Bound states of a tree with eight attractive vertices and four leads

The wires are AB, BC, BD, CE, CF, EG, GH, HI of length 1. Half-infinite leads start at E (two of them) and G (two of them). A continuous ψ has the energy ∫ψ′² + Σαψ(vertex)², with α = −3/2 at A, B, C and D; α = −1 at E, G and H; α = −1/2 at I; α = 0 at F. Count the levels λ = −κ² below the continuum, and bound them.

Bounds on λ and κ are rounded outwards (lower ones down, upper ones up), and for the supersolution κ coth κℓ is rounded down and κ/sinh κℓ up. Percentages and factors come from the printed bounds, and are rounded up.

For given vertex values, named after the vertices, the least energy is approached with ψ linear on the wires and nearly constant on the leads:

−A²/2 + 3B²/2 + 3C²/2 − D²/2 + E² + F² + G² + H² + I²/2 − 2AB − 2BC − 2BD − 2CE − 2CF − 2EG − 2GH − 2HI
= −(1/2)(A + 2B)² − (1/2)(D + 2B)² + (11/2)(B − 2C/11)² + (F − C)² + (7/22)(C − 22E/7)² − (15/7)(E + 7G/15)² + (22/15)(G − 15H/22)² + (7/22)(H − 22I/7)² − (37/14)I².

With four negative squares, there are exactly four negative levels.

Cutting every wire at its midpoint lowers all levels, and forcing ψ = 0 at a vertex's neighbours raises the lowest. Either way, each attractive vertex is left at the centre of a star, whose κ solves one equation.

vertex | cut star | pinned star
A, D | κ[tanh(κ/2)] = 3/2, κ ≤ 1.981 | κ[coth(κ)] = 3/2, κ ≥ 1.28
B, C | κ[3 tanh(κ/2)] = 3/2, κ ≤ 1.044 | unbound: Σ1/ℓ = 3 ≥ 3/2
E, G | κ[2 + 2 tanh(κ/2)] = 1, κ ≤ 0.416 | unbound: Σ1/ℓ = 2 ≥ 1
H | κ[2 tanh(κ/2)] = 1, κ ≤ 1.044 | unbound: Σ1/ℓ = 2 ≥ 1
I | κ[tanh(κ/2)] = 1/2, κ ≤ 1.044 | unbound: Σ1/ℓ = 1 ≥ 1/2

So −3.93 ≤ λ₁ ≤ −1.63.

For given vertex values, the least energy plus κ²∫ψ² is a quadratic form. Its matrix Q has the diagonal α + κ×(leads) + Σκ coth κℓ and the off-diagonals −κ/sinh κℓ. At κ = 1.62, (κ coth κℓ, κ/sinh κℓ) is (1.752, 0.668) for ℓ = 1. Rounded down and applied to (24, 9, 2, 24, 1, 1, 1, 1, 1), Q gives

A: 0.252×24 − 0.668×9 = 0.036
B: 3.756×9 − 0.668×(24 + 2 + 24) = 0.404
C: 3.756×2 − 0.668×(9 + 1 + 1) = 0.164
D: 0.252×24 − 0.668×9 = 0.036
E: 5.744×1 − 0.668×(2 + 1) = 3.74
F: 1.752×1 − 0.668×2 = 0.416
G: 5.744×1 − 0.668×(1 + 1) = 4.408
H: 2.504×1 − 0.668×(1 + 1) = 1.168
I: 1.252×1 − 0.668×1 = 0.584

Such a positive vector with no negative row (a supersolution) makes Q positive semidefinite, so λ₁ ≥ −2.6244. In general Q has one negative pivot for each level below −κ². Take the pivots from A to I.

At κ = 1.615 they are 0.248, 1.94, 3.51, 0.0023, 4.77, 0.600, 5.60, 2.42, 1.06, and at 1.614 the negative one is D's −8.8×10⁻⁵, so −2.6083 ≤ λ₁ ≤ −2.6049.
At κ = 1.288 they are 0.00011, −5218, 3.00, 0.00023, 4.38, 1.29, 4.44, 1.87, 0.683, and at 1.287 the negative ones are A's −0.00059 and D's −0.0012, so −1.6590 ≤ λ₂ ≤ −1.6563.
At κ = 0.816 they are −0.287, 4.94, 1.98, −0.464, 2.66, 0.758, 2.73, 1.13, 0.0010, and at 0.815 the negative ones are A's −0.29, D's −0.46 and I's −0.00086, so −0.6659 ≤ λ₃ ≤ −0.6642.
At κ = 0.395 they are −0.449, 3.77, 1.40, −0.745, 1.26, 0.094, −1.45, 1.76, 0.011, and at 0.394 the negative ones are A's −0.45, D's −0.75, G's −1.5 and I's −0.00082, so −0.15603 ≤ λ₄ ≤ −0.15523.

Against those upper bounds, κ² of the deepest cut stars overstates the binding energies by at most 51%, a factor of 2.4, 65% and a factor of 7.1, and the supersolution, with κ set just above the numerical ground state's, overstates the first by at most 0.75%.

With R the inverse of the zero-energy form's matrix, changing one α by −1/Rᵥᵥ makes that form singular, and a level passes through zero.

vertex | α | Rᵥᵥ | the count becomes
A | −3/2 | −50/37 | 3 for α ≥ −19/25 ≈ −0.760
B | −3/2 | 6/37 | 5 for α < −23/3
C | −3/2 | −22/37 | 3 for α ≥ 2/11 ≈ 0.182
D | −3/2 | −50/37 | 3 for α ≥ −19/25 ≈ −0.760
E | −1 | −14/37 | 3 for α ≥ 23/14 ≈ 1.64
F | 0 | 15/37 | 5 for α < −37/15 ≈ −2.47
G | −1 | 15/37 | 5 for α < −52/15 ≈ −3.47
H | −1 | −22/37 | 3 for α ≥ 15/22 ≈ 0.682
I | −1/2 | −14/37 | 3 for α ≥ 15/7 ≈ 2.14